H₆⁵⁺ as a regular hexagon: a lower bound from the local energy of a combination of Slater functions

An electron moves around these fixed nuclei, with positions (x, y, z) in bohr:
  1: charge 1 at (2.4, 0, 0)
  2: charge 1 at (1.2, 2.08, 0)
  3: charge 1 at (−1.2, 2.08, 0)
  4: charge 1 at (−2.4, 0, 0)
  5: charge 1 at (−1.2, −2.08, 0)
  6: charge 1 at (1.2, −2.08, 0)
E is the ground-state energy. In atomic units, without the constant repulsion between the nuclei, H = −∇²/2 + V, where V is the sum over the nuclei of −(charge)/(distance from the nucleus). Write Δ for ∇².
A variational calculation with many Gaussians gives E ≈ −2.2875 (computed). The task is to prove a lower bound without a basis set.

Terms that are alike share a coefficient, and are written as sums:
  Σ is over all the nuclei
  Σ_K is over the pairs (1, 2), (1, 6), (2, 3), (3, 4), (4, 5) and (5, 6), 2.4 apart
  Σ_L is over the pairs (1, 4), (2, 5) and (3, 6), 4.8 apart
Inside a sum, a is the electron's distance from the first nucleus and b from the second. So |∇a| = 1 and Δa = 2/a, and c = ∇a·∇b is the cosine of the angle between the directions to the two nuclei. Also r² = x² + y² + z².

For a positive function P, which may have cusps but no kink across a surface, the local energy of φ = P is
  W = Hφ/φ = V − ΔP/(2P).
For any state ψ, integration by parts gives ⟨ψ|H − W|ψ⟩ = ∫|∇ψ − ψ∇φ/φ|²/2 ≥ 0, so E ≥ inf W (Barta's inequality). If P is a linear combination of fixed functions, W ≥ a given bound is one linear constraint on the coefficients for each point, so the best bound comes from linear programs, and needs no integrals. Only a few constraints are active. Adding a multiple of f to P changes W at the rate ((V − W)f − Δf/2)/P. The sum of these rates, weighted by the active constraints' Lagrange multipliers, is the rate at which the best bound starts to change, so it gives the coefficient's sign. The exception is an f that outgrows P far away, as a negative coefficient would then make P negative. Limits are for ε → 0⁺. Where W diverges, the constraint is that its leading coefficient is not negative, and the rates are those of that coefficient. The rates use the printed coefficients. Multipliers and optimized values are only computed. The multipliers add up to 1, apart from those where W diverges, and negligible ones are left out. “Proved” means that P > 0 and W ≥ the bound were verified for all configurations by interval arithmetic on boxes, with 1/r as a coordinate far away, and with each pole bounded through its coefficient. Proved bounds are rounded down, and the gaps and their percentages come from the bounds and E as printed.

Far away, W tends to −k²/2 if P falls off as exp(−kr), so the bound can only approach E if k ≤ √(−2E) ≈ 2.14. Start with equal orbitals on all the nuclei, P = Σ(exp(−2a)). At a nucleus, W has a pole with coefficient 2/P minus the charge. For one nucleus of each kind:
  nucleus 1: P ≈ 1.017, coefficient 0.967
No pole is negative, and E ≥ −3.67 is proved, which leaves a gap of 1.4 to the computed E. W is lowest at (0, 0, 0), 2.4 from nuclei 1, 2, 3, 4, 5 and 6, which is constraint (1).

Each new term comes from a scan of simple ones, with exponents and constants sized from the variational calculation. Every candidate in turn is added, with all the coefficients roughly optimized, and is set aside if that fails or makes them very large. One of the rest is picked by how close its bound comes to the computed E, with a penalty for a long formula. The other candidates shown are sampled afterwards, favouring those that gain, but leaving out any that beat it or nearly tie. Pairs of the candidates shown are tried too, though some may be skipped. A pair is kept only if it looks clearly better than those tried that include the term picked and have no tiny coefficient. The search also tries dropping a term that it added earlier. These tries are reported only when they are adopted.

Round 1. About 45 candidates are tried for a term βf, including these:
  f = Σ_K(b² exp(−2a) + a² exp(−2b)), Δf = Σ_K((6 − 4b²/a + 4b² − 8bc) exp(−2a) + (6 − 4a²/b + 4a² − 8ac) exp(−2b)). It outgrows P far away, so β ≥ 0.
  f = Σ_L(ab exp(−1.5a − 1.5b)), Δf = Σ_L((2a/b + 2b/a − 6a − 6b + 2c + 4.5ab − 3ac − 3bc + 4.5abc) exp(−1.5a − 1.5b)).
  f = z² exp(−2√(5 + r²))/(5 + r²), Δf = (2/(5 + r²) − 14z²/((5 + r²)√(5 + r²)) − 14z²/(5 + r²)² + 4r²z²/(5 + r²)² + 10r²z²/((5 + r²)²√(5 + r²)) + 8r²z²/(5 + r²)³) exp(−2√(5 + r²)).
  f = Σ_L((a + b)² exp(−a − b)), Δf = Σ_L((4(a + b)/a − 2(a + b)²/a + 4(a + b)/b − 2(a + b)²/b + 4(1 + c) − 8(1 + c)(a + b) + 2(1 + c)(a + b)²) exp(−a − b)). It outgrows P far away, so β ≥ 0.
With all the coefficients optimized again:
  f | rate at (1) | best β | bound
  Σ_K(b² exp(−2a) + a² exp(−2b)) | 3.6 | 0.11 | −3.51
  Σ_L(ab exp(−1.5a − 1.5b)) | 0.59 | 11 | −3.01
  z² exp(−2√(5 + r²))/(5 + r²) | −0.046 | −0.67 | −3.64
  Σ_L((a + b)² exp(−a − b)) | 19 | 2.0 | −2.59
Keep Σ_L((a + b)² exp(−a − b)), so that P = Σ(exp(−2a)) + β Σ_L((a + b)² exp(−a − b)).
With β = 2, E ≥ −2.59 is proved, which leaves a gap of 0.30.
At the optimum, the active constraint is:
  (1) (0.46, 2.03, 0), 0.74 from nucleus 2: multiplier 1

Round 2. About 45 candidates are tried for a term γf, including these:
  f = Σ_L(exp(−a − b)), Δf = Σ_L((−2/a − 2/b + 2 + 2c) exp(−a − b)).
  f = Σ_K((a + b) exp(−a − b)), Δf = Σ_K((2/a + 2/b − 8 − 2a/b − 2b/a + 2a + 2b − 4c + 2ac + 2bc) exp(−a − b)).
  f = Σ_K(exp(−a − b)/(a + b)), Δf = Σ_K((−2/(a(a + b)) − 2/(b(a + b)) + 2(1 + c)/(a + b) − 2/(a(a + b)²) − 2/(b(a + b)²) + 4(1 + c)/(a + b)² + 4(1 + c)/(a + b)³) exp(−a − b)).
  f = Σ(a² exp(−3a)), Δf = Σ((6 − 18a + 9a²) exp(−3a)).
  f = Σ_L(b exp(−2a) + a exp(−2b)), Δf = Σ_L((2/b − 4b/a + 4b − 4c) exp(−2a) + (2/a − 4a/b + 4a − 4c) exp(−2b)).
  f = Σ_L(exp(−a − b)/(a + b)), Δf = Σ_L((−2/(a(a + b)) − 2/(b(a + b)) + 2(1 + c)/(a + b) − 2/(a(a + b)²) − 2/(b(a + b)²) + 4(1 + c)/(a + b)² + 4(1 + c)/(a + b)³) exp(−a − b)).
  f = Σ_K(exp(−1.5a − 1.5b)), Δf = Σ_K((−3/a − 3/b + 4.5 + 4.5c) exp(−1.5a − 1.5b)).
With all the coefficients optimized again:
  f | rate at (1) | best γ | bound
  Σ_L(exp(−a − b)) | 0.00068 | no gain (meaning under about 1% of what is left to gain)
  Σ_K((a + b) exp(−a − b)) | 0.12 | 2.2 | −2.44
  Σ_K(exp(−a − b)/(a + b)) | 0.081 | 5.1 | −2.50
  Σ(a² exp(−3a)) | 0.093 | 1.6 | −2.51
  Σ_L(b exp(−2a) + a exp(−2b)) | −0.29 | −0.10 | −2.56
  Σ_L(exp(−a − b)/(a + b)) | 0.000099 | no gain
  Σ_K(exp(−1.5a − 1.5b)) | 0.063 | 5.4 | −2.50
Keep Σ_K((a + b) exp(−a − b)), so that P = Σ(exp(−2a)) + β Σ_L((a + b)² exp(−a − b)) + γ Σ_K((a + b) exp(−a − b)).
With γ = 2 and β = 0.8, E ≥ −2.441 is proved, which leaves a gap of 0.15.
At the optimum, the active constraints are:
  (1) (1.75, 0, 0), 0.65 from nucleus 1: multiplier 0.8
  (2) (0, 0, 0), 2.4 from nuclei 1, 2, 3, 4, 5 and 6: multiplier 0.2

Round 3. So far k = 2. Try other values in P = Σ(exp(−ka)) + β Σ_L((a + b)² exp(−0.5ka − 0.5kb)) + γ Σ_K((a + b) exp(−0.5ka − 0.5kb)), optimizing the coefficients for each:
  k = 1.5: −2.568
  k = 1.7: −2.526
  k = 1.8: −2.500
  k = 2: −2.439
  k = 2.1: −2.404
Keep k = 2.1, so that P = Σ(exp(−2.1a)) + β Σ_L((a + b)² exp(−1.05a − 1.05b)) + γ Σ_K((a + b) exp(−1.05a − 1.05b)).
With γ = 3 and β = 1.4, E ≥ −2.407 is proved, which leaves a gap of 0.12.
At the optimum, the active constraints are:
  (1) (1.78, 0, 0), 0.62 from nucleus 1: multiplier 0.79
  (2) (0, 0.3, 0), 2.1 from nuclei 2 and 3: multiplier 0.21

Round 4. About 40 candidates are tried for a term δf, including these:
  f = Σ_L(exp(−1.05a − 1.05b)), Δf = Σ_L((−2.1/a − 2.1/b + 2.205(1 + c)) exp(−1.05a − 1.05b)).
  f = Σ_L((a² − b²) exp(−3a) + (b² − a²) exp(−3b)), Δf = Σ_L((−18a + 6b²/a + 9a² − 9b² + 12bc) exp(−3a) + (6a²/b − 18b − 9a² + 12ac + 9b²) exp(−3b)).
  f = Σ(a² exp(−6a)), Δf = Σ((6 − 36a + 36a²) exp(−6a)).
  f = Σ(a² exp(−2.1a)), Δf = Σ((6 − 12.6a + 4.41a²) exp(−2.1a)).
  f = Σ_L((a − b)² exp(−1.05a − 1.05b)), Δf = Σ_L((4(a − b)/a − 2.1(a − b)²/a − 4(a − b)/b − 2.1(a − b)²/b + 4(1 − c) + 2.205(1 + c)(a − b)²) exp(−1.05a − 1.05b)).
With all the coefficients optimized again:
  f | rates at (1), (2) | weighted sum | best δ | bound
  Σ_L(exp(−1.05a − 1.05b)) | 0.0015, 0.012 | 0.0037 | 25 | −2.352
  Σ_L((a² − b²) exp(−3a) + (b² − a²) exp(−3b)) | 3.6, 0.14 | 2.9 | 0.010 | −2.376
  Σ(a² exp(−6a)) | 0.012, −0.00027 | 0.0094 | 1.4 | −2.394
  Σ(a² exp(−2.1a)) | −0.11, −0.030 | −0.093 | −0.11 | −2.395
  Σ_L((a − b)² exp(−1.05a − 1.05b)) | 0.060, −0.058 | 0.035 | 2.5 | −2.367
Keep Σ_L(exp(−1.05a − 1.05b)), so that P = Σ(exp(−2.1a)) + β Σ_L((a + b)² exp(−1.05a − 1.05b)) + γ Σ_K((a + b) exp(−1.05a − 1.05b)) + δ Σ_L(exp(−1.05a − 1.05b)).
With δ = 24, γ = 4 and β = 0.7, E ≥ −2.354 is proved, which leaves a gap of 0.067.
At the optimum, the active constraints are:
  (1) (0.61, 1.93, 0), 0.61 from nucleus 2: multiplier 0.76
  (2) (0.5, 0.8, 1.8), 2.3 from nucleus 2: multiplier 0.24

Round 5. About 40 candidates are tried for a term ηf, including these:
  f = Σ(a³ exp(−2.1a)), Δf = Σ((12a − 16.8a² + 4.41a³) exp(−2.1a)). It outgrows P far away, so η ≥ 0.
  f = Σ_K(exp(−1.5a − 1.5b)).
  f = Σ_K(exp(−0.42a − 1.68b) + exp(−1.68a − 0.42b)), Δf = Σ_K((−0.84/a − 3.36/b + 0.1764(17 + 8c)) exp(−0.42a − 1.68b) + (−3.36/a − 0.84/b + 0.1764(17 + 8c)) exp(−1.68a − 0.42b)).
  f = Σ_K(exp(−2.1a − 1.05b) + exp(−1.05a − 2.1b)), Δf = Σ_K((−4.2/a − 2.1/b + 1.1025(5 + 4c)) exp(−2.1a − 1.05b) + (−2.1/a − 4.2/b + 1.1025(5 + 4c)) exp(−1.05a − 2.1b)).
  f = Σ(a exp(−2.1a)), Δf = Σ((2/a − 8.4 + 4.41a) exp(−2.1a)).
  f = Σ_L((a² − b²) exp(−3a) + (b² − a²) exp(−3b)).
With all the coefficients optimized again:
  f | rates at (1), (2) | weighted sum | best η | bound
  Σ(a³ exp(−2.1a)) | −0.26, 0.22 | −0.14 | no gain
  Σ_K(exp(−1.5a − 1.5b)) | 0.023, −0.0046 | 0.016 | 1.6 | −2.332
  Σ_K(exp(−0.42a − 1.68b) + exp(−1.68a − 0.42b)) | 0.079, −0.041 | 0.050 | 0.84 | −2.327
  Σ_K(exp(−2.1a − 1.05b) + exp(−1.05a − 2.1b)) | 0.044, −0.0077 | 0.032 | 0.75 | −2.333
  Σ(a exp(−2.1a)) | 0.051, −0.030 | 0.032 | 0.36 | −2.341
  Σ_L((a² − b²) exp(−3a) + (b² − a²) exp(−3b)) | 2.6, 0.11 | 2.0 | 0.0088 | −2.333
Keep Σ_K(exp(−0.42a − 1.68b) + exp(−1.68a − 0.42b)), so that P = Σ(exp(−2.1a)) + β Σ_L((a + b)² exp(−1.05a − 1.05b)) + γ Σ_K((a + b) exp(−1.05a − 1.05b)) + δ Σ_L(exp(−1.05a − 1.05b)) + η Σ_K(exp(−0.42a − 1.68b) + exp(−1.68a − 0.42b)).
With η = 0.8, δ = 40, γ = 5.5 and β = 1.4, E ≥ −2.329 is proved, which leaves a gap of 0.042.

So far, P = Σ(exp(−2.1a)) + 1.4 Σ_L((a + b)² exp(−1.05a − 1.05b)) + 5.5 Σ_K((a + b) exp(−1.05a − 1.05b)) + 40 Σ_L(exp(−1.05a − 1.05b)) + 0.8 Σ_K(exp(−0.42a − 1.68b) + exp(−1.68a − 0.42b))
gives E ≥ −2.329. The gap is 1.8% of the binding energy, −E.

The search went further. Those steps are left out, as each gained little or was not proved, but they did lead to a better bound. The best one proved is E ≥ −2.323, which leaves a gap of 0.036, and comes from
  P = Σ(exp(−2.1a)) + 0.67 Σ_L((a + b)² exp(−1.05a − 1.05b)) + 2.3 Σ_K((a + b) exp(−1.05a − 1.05b)) + 21 Σ_L(exp(−1.05a − 1.05b)) + 0.4 Σ_K(exp(−0.42a − 1.68b) + exp(−1.68a − 0.42b)) − 3 Σ(exp(−2.1a)/(5 + a)).